Two-sided bounds on the ionization energies of GaP

GaP has a bond of 2.10 Å, with z pointing from Ga to P. Ĥ is the Coulomb Hamiltonian of 8 electrons (38 more are frozen) in 8 orbitals: 10σ² 11σ² 5π⁴ of Hartree–Fock (RHF) in cc-pVTZ, and the 4 virtual combinations closest to the STO-3G space. Its rounded integrals define a finite-basis problem, not the continuum one. Energies are in eV, with totals counted from E(RHF) = −2263.924 Eh. The Fock levels are 10σ −20.14 (72% on P), 11σ −11.57 (66% on Ga), 5π −8.05 (75% on P), 12σ −0.68 (58% on Ga), 6π 3.86 (75% on Ga) and 13σ 12.05. Percentages are uncertified weights of orbitals on atoms and, below, of vectors in excitations i → a of the RHF determinant (only the largest are listed).

ψ is the lowest of 492 ¹A₁ states (in C₂v). Bound the vertical ionization energies I₁ ≤ I₂ ≤ …, counted within each symmetry, to ²B₂ and ²A₁ states of GaP⁺ in the same orbitals, with trial spaces of up to n + 1 holes and n particles (1h, 2h1p, …) and sharp floors under higher levels. Bounds are rounded outwards. Widths are taken from the printed bounds; other table entries, intermediate steps and diagnostics use unrounded values.

As exceptions, the intervals for I + ε and comparisons between bounds come from the printed numbers. In the tables, the Ritz value θ₁ is an upper bound, and so is rounded up.

A converged Temple bound fixes ψ's energy at −2.4446. Counted from there, Ritz values θ_j are upper bounds on I_j. Let W be the Gram matrix of their residuals, with W₁₁ = σ₁². Let β_m be level m + 1, rounded down after an untimed diagonalization and proved by a Cholesky factorization, so that I_(m+1) ≥ β_m. If θ_m < β_m, the eigenvalues of the m×m matrix θ_j δ_jk − W_jk/√((β_m − θ_j)(β_m − θ_k)) are lower bounds on I₁ to I_m (Lehmann; Temple for m = 1).

²B₂ has 588 states, beginning with 84% 5π hole, 77% 5π³ → 12σ², 72% 11σ 5π → 12σ and 52% 5π² → 6π, and β₁ = 11.02, β₂ = 11.33 and β₃ = 12.50. The bare 5π hole has θ = 8.049 + 2.445, and 25% of its variance is from 2h1p terms; its largest part is 19% 11σ 5π² → 12σ 6π. At 5h4p, θ₁ = 7.880, θ₂ = 11.037, W₁₁ = 0.4074, W₂₂ = 0.5381 and |W₁₂| = 0.1673. Temple gives I₁ ≥ 7.880 − 0.4074/(11.02 − 7.880) ≈ 7.75. For m = 2 the diagonal is 7.880 − 0.4074/3.450 = 7.76 and 11.037 − 0.5381/0.293 = 9.20, and the coupling 0.1673/√(3.450×0.293) = 0.166, so I₁ ≥ 7.74 and I₂ ≥ 9.22.
space | size | ms | θ₁ | σ₁ | I₁ ≥ (m = 1) | I₁ ≥ (m = 2) | I₁ ≥ (m = 3) | I₂ without β₁
1h | 1 | 0.9 | 10.50 | 7.35 | −92.16 | – | – | –
2h1p | 17 | 1 | 9.50 | 5.56 | −10.71 | – | – | ≤ 13.02
3h2p | 103 | 2 | 8.16 | 3.03 | 4.94 | – | −235 | [−10.79, 11.92]
4h3p | 294 | 6 | 7.93 | 1.41 | 7.28 | – | 2.96 | [7.51, 11.35]
5h4p | 485 | 15 | 7.881 | 0.638 | 7.750 | 7.743 | 7.790 | [10.66, 11.04]
6h5p | 571 | 23 | 7.8709 | 0.106 | 7.8672 | 7.8675 | 7.8683 | [10.989, 11.026]
At 5h4p, m = 3 is 1.4 times as tight as Temple. At 3h2p, m = 3 is 76 times looser than Temple.

²A₁ has 616 states, beginning with 83% 5π² → 12σ, 80% 5π² → 12σ, 84% 11σ hole and 56% 11σ 5π² → 12σ², and β₁ = 9.20, β₂ = 11.84 and β₃ = 13.34. The bare 11σ hole has θ = 11.574 + 2.445, and 29% of its variance is from 2h1p terms; its largest part is 28% 11σ 5π² → 6π². At 4h3p, Temple gives I₁ ≥ 8.788 − 1.550²/(9.20 − 8.788) ≈ 2.95.
space | size | ms | θ₁ | σ₁ | I₁ ≥ (m = 1) | I₁ ≥ (m = 2) | I₁ ≥ (m = 3) | I₃ without β₂
1h | 2 | 2 | 14.02 | 6.54 | – | – | – | –
2h1p | 22 | 2 | 10.95 | 6.38 | – | −109 | – | ≤ 13.38
3h2p | 112 | 3 | 9.28 | 3.81 | – | 2.20 | 5.27 | [6.46, 12.07]
4h3p | 308 | 13 | 8.79 | 1.55 | 2.95 | 8.00 | 8.26 | [9.92, 11.93]
5h4p | 504 | 31 | 8.715 | 0.403 | 8.380 | 8.662 | 8.679 | [11.55, 11.86]
6h5p | 594 | 46 | 8.7119 | 0.0830 | 8.6977 | 8.7096 | 8.7103 | [11.818, 11.847]
At 4h3p, m = 3 is 11 times as tight as Temple.

The best bounds, including those from β, compare with Koopmans' theorem (ε is the Fock level, as rounded) as follows, for the distinct tabulated levels enclosed to within 2 eV:
state | largest part | I | width/I | Koopmans' −ε | I + ε
1 ²B₂ | 84% 5π hole | [7.8683, 7.8709] | 0.033% | 8.05 | [−0.1817, −0.1791]
1 ²A₁ | 83% 5π² → 12σ | [8.7103, 8.7119] | 0.018% | – | –
2 ²B₂ | 77% 5π³ → 12σ² | [11.02, 11.026] | 0.054% | – | –
3 ²A₁ | 84% 11σ hole | [11.84, 11.847] | 0.059% | 11.57 | [0.270, 0.277]